Closed-form bounds for a benzenoid C₂₉H₁₅ radical of eight rings in the Hubbard model

The molecule is C₂₉H₁₅, with the SMILES [CH]1c2ccccc2-c2cc3ccc4ccc5cccc6c7ccc1c2c7c3c4c56. Its 29 carbons, numbered in that order, have one π orbital each, and the 36 bonds are 1–2–…–29, 1–24, 2–7, 8–25, 10–27, 13–28, 16–29, 20–29 and 21–26. The Hamiltonian is H = −t Σ hᵢⱼ + U Σ nᵢ↑nᵢ↓, where hᵢⱼ = Σσ (c†ᵢσ cⱼσ + h.c.) hops along a bond. Here t = 1 and U = 3, so energies are in units of t.

We bracket E₀, the lowest energy of this finite lattice model with 29 π electrons, from the bond graph and its spectrum. Working figures are rounded, while bounds come from interval arithmetic.

Bounds are rounded outwards (lower ones down, upper ones up), and working figures to the nearest. Gaps and percentages come from the printed bounds, and a percentage after “at least” is rounded down.

The graph is bipartite, with the 15 atoms 1, 3, 5, 7, 9, 11, 13, 15, 17, 19, 21, 23, 25, 27 and 29 on one sublattice and 14 on the other, so by Lieb's theorem the ground state has spin 1/2. Its adjacency matrix A has one zero eigenvalue, and the others are ±x, where y = x² solves y¹⁴ − 36y¹³ + 573y¹² − … + 3832 = 0. So x = 2.67768, 2.40244, 2.09435, 2.06427, 1.71703, 1.63764, 1.39045, 1.29119, 1.23747, 1.07404, 1, 0.82492, 0.68745 and 0.58497. Dropping the repulsion gives E₀ ≥ −2Σx ≥ −41.368.

Langer and Mattis's bound splits H − 21.75 by spin, into two copies of Tσ + 0.75Σsᵢ(nᵢσ − ½), where Tσ is one spin's hopping and sᵢ = 2nᵢ,−σ − 1 = ±1 is conserved. With s the diagonal matrix of those signs, each is at least −½tr√(A² + 0.5625 − 0.75(As + sA)). Changing sign on one sublattice reverses only the last term, so by concavity it can be dropped:
E₀ ≥ 21.75 − tr√(A² + 0.5625) ≈ 21.75 − 2(2.7807 + 2.5168 + 2.2246 + 2.1963 + 1.8737 + 1.8012 + 1.5798 + 1.4932 + 1.4470 + 1.3100 + 1.2500 + 1.1149 + 1.0174 + 0.9512) − 0.75 = −26.1136, and the certified bound is E₀ ≥ −26.114.

Counting closed walks avoids the eigenvalues. From tr A² = 72, Jensen's inequality gives E₀ ≥ 21.75 − 29√(72/29 + 0.5625) ≥ −28.857. The graph has 36 bonds, 57 two-bond paths, 92 three-bond paths, 14 three-armed stars and eight 6-cycles, so tr A⁴ = 2×36 + 4×57 = 300 and tr A⁶ = 2×36 + 12×57 + 6×92 + 12×14 + 12×8 = 1572. The Gauss rule with these moments of y = x² has nodes at the roots of 293y² − 1999y + 1932, 1.1656 and 5.6569, with weights 20.4953 and 8.5047. It can only overestimate √(y + 0.5625), whose fourth derivative is negative, so E₀ ≥ −26.403, which recovers 89% of the 2.743 that Jensen lost.

For upper bounds, let the two spins fill the negative levels of −A with opposite staggered potentials ±Δ. At Δ = 0.8, with ω = √(x² + Δ²), each eigenvalue ±x contributes −x²/ω to the hopping energy and Δ/ω to the total staggered moment.

x | eigenvalues | ω | x²/ω | Δ/ω
2.67768 | 2 | 2.7946 | 2.5657 | 0.2863
2.40244 | 2 | 2.5321 | 2.2794 | 0.3159
2.09435 | 2 | 2.2419 | 1.9565 | 0.3568
2.06427 | 2 | 2.2139 | 1.9248 | 0.3614
1.71703 | 2 | 1.8943 | 1.5563 | 0.4223
1.63764 | 2 | 1.8226 | 1.4714 | 0.4389
1.39045 | 2 | 1.6042 | 1.2052 | 0.4987
1.29119 | 2 | 1.5189 | 1.0976 | 0.5267
1.23747 | 2 | 1.4735 | 1.0392 | 0.5429
1.07404 | 2 | 1.3392 | 0.8614 | 0.5974
1.00000 | 2 | 1.2806 | 0.7809 | 0.6247
0.82492 | 2 | 1.1491 | 0.5922 | 0.6962
0.68745 | 2 | 1.0548 | 0.4480 | 0.7584
0.58497 | 2 | 0.9911 | 0.3453 | 0.8072
0.00000 | 1 | 0.8000 | 0.0000 | 1.0000

The hopping energy is −36.2478, and the moment per atom is m = 0.53337. Each atom's double occupancy is (1 − mᵢ²)/4, and uneven moments only lower the total, so this spin-density wave's repulsion is at most 21.75(1 − m²) ≈ 15.5625, and E₀ ≤ −20.685. A self-consistent unrestricted determinant reaches −20.744, with |n↑ − n↓| = 0.63 (1), 0.62 (9), 0.60 (17), 0.59 (3, 11, 12, 14, 15, 19, 23), 0.58 (6, 22), 0.57 (4, 5), 0.56 (18), 0.48 (7, 21), 0.47 (8, 20), 0.46 (2, 10, 13, 16, 24, 25, 27, 28) and 0.45 (26, 29) on the atoms in brackets.

A product of singlets puts the six-electron ground state on the hexagons {2, 3, 4, 5, 6, 7}, {10, 11, 12, 13, 27, 28}, {16, 17, 18, 19, 20, 29} and {21, 22, 23, 24, 25, 26} (at most −4.4333 each) and the two-electron one on 8–9 and 14–15 (1.5 − √6.25 = −1.0000 each), and leaves one electron on atom 1. The other 10 bonds average to zero, so E₀ ≤ −19.733.

With the unrestricted determinant, −26.114 ≤ E₀ ≤ −20.744, a gap of 26% of that state's binding energy from separate atoms. A matrix-product state of bond dimension 200 reaches −23.668, so at least 54% of that gap is on the upper side. Redoing the closed-form constructions at other U gives:

U | E₀ ≥ | ≤ spin-density wave | ≤ product of singlets | gap to the best of these
0.5 | −38.048 | −37.747 | −32.631 | 0.80%
1 | −35.078 | −34.128 | −29.527 | 2.8%
2 | −30.080 | −26.946 | −24.109 | 12%
4 | −22.936 | −16.432 | −16.331 | 40%
8 | −14.992 | −8.775 | −9.136 | 64%
16 | −8.493 | −4.470 | −4.733 | 79%